A moment bootstrap for the spinless t–V model on the square lattice with diagonal bonds at n = 2/5

Spinless fermions move on an infinite two-dimensional lattice. The bond vectors, in the lattice basis, are of two types:
  α (sides): (1,0), (0,1), with t = 1, V = 2
  β (diagonals): (1,1), (1,−1), with t = 0.25, V = 0.5
Each site has eight bonds.

  H = Σ_bonds [−t T_ij + V n_i n_j],

with T_ij = c†_i c_j + h.c. and n_i = c†_i c_i. There are n = 2/5 fermions per site, and e is the ground-state energy per site. Which families of operators raise the lower bound on e most?

Bounds on e are rounded outwards (lower ones down, upper ones up), and a tiny safety margin can shift even round values. Gaps and percentages come from the rounded bounds.

For any operators O_a, the matrix ⟨O_a† O_b⟩ is positive semidefinite. The expectation values (moments) of a ground state averaged over the symmetries of H obey this. So the least energy of all symmetric moments that do, and that have the given density, is a lower bound, which a sum of squares certifies. Sites are named by position, so 10 is the site at (1,0). The equation of motion
  [c(11), H] = −0.25 [c(00) + c(02) + c(20) + c(22)] − [c(01) + c(10) + c(12) + c(21)] + 0.5 [n(00) + n(02) + n(20) + n(22)] c(11) + 2 [n(01) + n(10) + n(12) + n(21)] c(11)
suggests which O to try.

Positive density matrices on single bonds, kept throughout, give e ≥ −2.0001. At that optimum the amplitudes g = ⟨c†_i c_j⟩ around a site have Σg² = 8 × 0.400² ≈ 1.280, above Pauli's limit ⟨n⟩(1 − ⟨n⟩) = 0.400 × 0.600 ≈ 0.240. Operators are taken from windows: those of radius 0 to 2, counted in bonds, around the sites 00 01 02 10 11 12 hold 6, 20 and 42 sites. Taking as O every c_i and c†_i in the largest window gives −0.8779. With windows of radius 0, 1 and 2 this bound is −1.0763, −0.9000 and −0.8779.

Upper bounds come from trial states. Uncorrelated sites, filled at random, have energy 0.8. A Hartree–Fock state in a doubled cell (densities that differ by up to 0.37 on equivalent sites) gives e ≤ −0.2269. Separate strips holding 17/20 of the bonds, in matrix-product states of bond dimension 120, give e ≤ −0.2148. A gap is the distance from a lower bound to −0.2269, relative to the energy 0.8 + 0.2269 = 1.0269 gained over the uncorrelated sites.

Each round now tries every remaining family and keeps the best. One-site operators fill the window of radius 2, and the others that of radius 1, which has 55 bonds. Here a pair i, j is a bond; a triple i, j, k is any three connected sites; l is two bonds from i; ñ_i = n_i − ½. Adjoints are included. The 7-site ρ is the density matrix of the sites 01 02 10 11 12 20 21. A ground state also has ⟨[H, O]⟩ = 0, which is tried for number-conserving O of low degree whose equation needs no new moments. Trials above a size limit were skipped. Each entry is the rise of the rounded lower bound, in percent of the distance 0.6510 from −0.8779 to the upper bound, and 0 stands for anything under 0.05.
family | new moments at first | round 1 | round 2 | round 3 | round 4 | round 5
{n_i, c†_i c_j} | 213 | 67.5 | 0.4 | 0.3 | kept | kept
c_i c_j | 72 | 52.4 | 0 | 0 | 0 | 0
ñ_i c_j | 339 | 79.7 | kept | kept | kept | kept
ñ_i ñ_j | 70 | 30.7 | 0 | 0 | 0.2 | kept
c_i c_j c_k | 1070 | 30.7 | 0.4 | not tried | not tried | not tried
c†_i c_l | 269 | 0 | 0 | 0 | not tried | not tried
c_i c_l | 153 | 0 | 0 | 0 | 0 | 0
ñ_i c_l | 653 | 41.4 | not tried | not tried | not tried | not tried
7-site ρ | 464 | 69.6 | 2.0 | kept | kept | kept
⟨[H, O]⟩ = 0 | 0 | no equations | no equations | 0 | 0.1 | 0.1
Most of what 7-site ρ offered in round 1 is also supplied by ñ_i c_j. Most of what {n_i, c†_i c_j} offered in round 1 is also supplied by ñ_i c_j.

In the ladder each row adds to those above it. The last columns are some uncertified means at one optimum. Sums and limits use their unrounded values.
added | moments | largest matrix | seconds for this solve alone | lower bound | gap | T_ij on α | n_i n_j on α | T_ij on β | n_i n_j on β | Σg² | Pauli's limit
bonds only | 5 | 2 | <0.1 | −2.0001 | 173% | 0.800 | 0.000 | 0.800 | 0.000 | 1.280 | 0.240
c_i | 29 | 42 | <0.1 | −0.8779 | 63% | 0.403 | 0.000 | 0.143 | 0.000 | 0.183 | 0.240
ñ_i c_j | 368 | 152 | 1 | −0.3593 | 13% | 0.372 | 0.061 | 0.111 | 0.195 | 0.151 | 0.240
7-site ρ | 772 | 152 | 2 | −0.3463 | 12% | 0.374 | 0.066 | 0.115 | 0.196 | 0.153 | 0.240
{n_i, c†_i c_j} | 949 | 153 | 3 | −0.3445 | 11% | 0.374 | 0.066 | 0.114 | 0.198 | 0.153 | 0.240
ñ_i ñ_j | 1135 | 208 | 4 | −0.3433 | 11% | 0.374 | 0.066 | 0.114 | 0.197 | 0.153 | 0.240
⟨[H, O]⟩ = 0 | 1135 | 208 | 4 | −0.3424 | 11% | 0.375 | 0.066 | 0.114 | 0.198 | 0.153 | 0.240

From the bound −0.3424 after round 5, leaving out c_i costs 0.0476; ñ_i c_j costs 0.0444; 7-site ρ costs 0.0084; {n_i, c†_i c_j} costs 0.0039; ñ_i ñ_j costs 0.0013; ⟨[H, O]⟩ = 0 costs 0.0009.

The gap 0.1155 of the best bound splits among the terms of H by the difference of their uncertified means:
term | coefficient per site | mean in the bound | in the best trial state | part of the gap
T_ij on α bonds | −2 | 0.3747 | 0.3596 | 0.0302
n_i n_j on α bonds | 4 | 0.0664 | 0.0931 | 0.1068
T_ij on β bonds | −0.5 | 0.1141 | 0.1397 | −0.0128
n_i n_j on β bonds | 1 | 0.1984 | 0.1896 | −0.0088
These approximate parts add up to 0.1154.

Result: −0.3424 ≤ e ≤ −0.2269, a gap of 11%.